Two-mode Rabi model with a Kerr term: bounds on ⟨a†a⟩

A doublet (σz = ±1, σ₊ = σ₋† = |↑⟩⟨↓|) couples to untruncated oscillators a and b. In units of a's quantum,
H = a†a + b†b + 0.25σz + 0.05a†²a² + 0.25(ab + a†b†)(σ₊ + σ₋).
Enclose ⟨a†a⟩ in the lowest of the states that H connects to |0,0,↓⟩ (no quanta in a, none in b).

Bounds are rounded outwards (lower ones down, upper ones up), and pivots are rounded down. Widths come from the printed numbers.

abσ₊ annihilates |0,0,↓⟩, and a†b†σ₊ and a†b†σ₋ alternately generate |0,0,↓⟩, |1,1,↑⟩, |2,2,↓⟩, |3,3,↑⟩, |4,4,↓⟩, …. In this chain d(n) = ⟨n|H|n⟩ and β(n) = ⟨n−1|H|n⟩², counting sites from 0.
|2j,2j,↓⟩: d(2j) = 2j + 2j − 0.25 + 0.05(2j)(2j−1) = 0.2j² + 3.9j − 0.25, β(2j) = 0.0625(2j)².
|2j+1,2j+1,↑⟩: d(2j+1) = (2j+1) + (2j+1) + 0.25 + 0.05(2j+1)(2j) = 0.2j² + 4.1j + 2.25, β(2j+1) = 0.0625(2j+1)².
Thus d = −0.25, 2.25, 3.85, 6.55, 8.35, 11.25, 13.25, 16.35, … and β = 0, 0.0625, 0.25, 0.5625, 1, 1.5625, 2.25, 3.0625, ….

The lowest state is a trial state for H + εa†a, whose lowest level therefore obeys E(ε) ≤ E(0) + ε⟨a†a⟩. So E(0) is needed from above, and E(±ε) from below. The state ψ = (100, −10, 1) has Σψ² = 10101 and Σdψ² = −2500 + 225 + 3.85 = −2271.15, and the links subtract 2(1000√0.0625 + 10√0.25) ≥ 510, so ⟨H⟩ ≤ (−2271.15 − 510)/10101 ≤ −0.2753. Its own value of a†a, (100 + 2)/10101 ≈ 0.0101, is no bound.

For ε = 0.05, d(2j) = 0.2j² + 4j − 0.25 and d(2j+1) = 0.2j² + 4.2j + 2.3. For any weight q > 0, a link can lower the energy by at most qψ(n)² + (β/q)ψ(n−1)², by a completed square. So H ≥ diag R, with R(n) = d(n) − q(n) − β(n+1)/q(n+1) and q(0) = 0. The weights q(2j) = 2(2j) and q(2j+1) = 2(2j+1) give
R(2j) = 0.2j² + 4j − 0.25 − 2(2j) − 0.03125(2j+1) = 0.2j² − 0.0625j − 0.28125,
R(2j+1) = 0.2j² + 4.2j + 2.3 − 2(2j+1) − 0.03125(2j+2) = 0.2j² + 0.1375j + 0.2375.
Beyond site 3, R(n) ≥ R(4) = 0.39375 ≥ x = −0.275, so there the pivots of H − x, eliminated inwards by p(n) = d(n) − x − β(n+1)/p(n+1), are at least q(n). From q(4) = 8, rounding down:
p(3): 6.975 − 1/8 → 6.85
p(2): 4.225 − 0.5625/6.85 → 4.1428
p(1): 2.575 − 0.25/4.1428 → 2.5146
p(0): 0.025 − 0.0625/2.5146 → 0.0001
All are positive, so E(0.05) ≥ −0.275.

For ε = −0.05, d(2j) = 0.2j² + 3.8j − 0.25 and d(2j+1) = 0.2j² + 4j + 2.2. The same q gives R(2j) = 0.2j² − 0.2625j − 0.28125 and R(2j+1) = 0.2j² − 0.0625j + 0.1375. Beyond site 3, R(n) ≥ R(4) = −0.00625 ≥ x = −0.2761, and from q(4) = 8:
p(3): 6.6761 − 1/8 → 6.5511
p(2): 4.0261 − 0.5625/6.5511 → 3.9402
p(1): 2.4761 − 0.25/3.9402 → 2.4126
p(0): 0.0261 − 0.0625/2.4126 → 0.0001
So E(−0.05) ≥ −0.2761.

Hence ⟨a†a⟩ ≥ (−0.275 + 0.2753)/0.05 = 0.006 and ⟨a†a⟩ ≤ (−0.2753 + 0.2761)/0.05 = 0.016. With more digits in the energies, and ⟨a†a⟩ ≈ 0.0105 as the scale:
last site kept | ε | lower | upper | width/⟨a†a⟩
1 | ±0.1 | 0.00 | 1.69 | 161
1 | ±0.01 | −0.06 | 0.08 | 13
1 | ±0.001 | −0.62 | 0.64 | 120
3 | ±0.1 | 0.01007 | 0.01098 | 0.087
3 | ±0.01 | 0.01044 | 0.01058 | 0.013
3 | ±0.001 | 0.01026 | 0.01076 | 0.048
5 | ±0.1 | 0.01008 | 0.01098 | 0.086
5 | ±0.01 | 0.010465 | 0.010555 | 0.0086
5 | ±0.001 | 0.0105051 | 0.0105144 | 8.9e-4

The curvature −E″(0) ≈ 0.0089 adds about 0.0089|ε| to the width at small ε, while errors in the energies are divided by |ε|. From the row with last site 5 and ε = ±0.001, 0.0105051 ≤ ⟨a†a⟩ ≤ 0.0105144.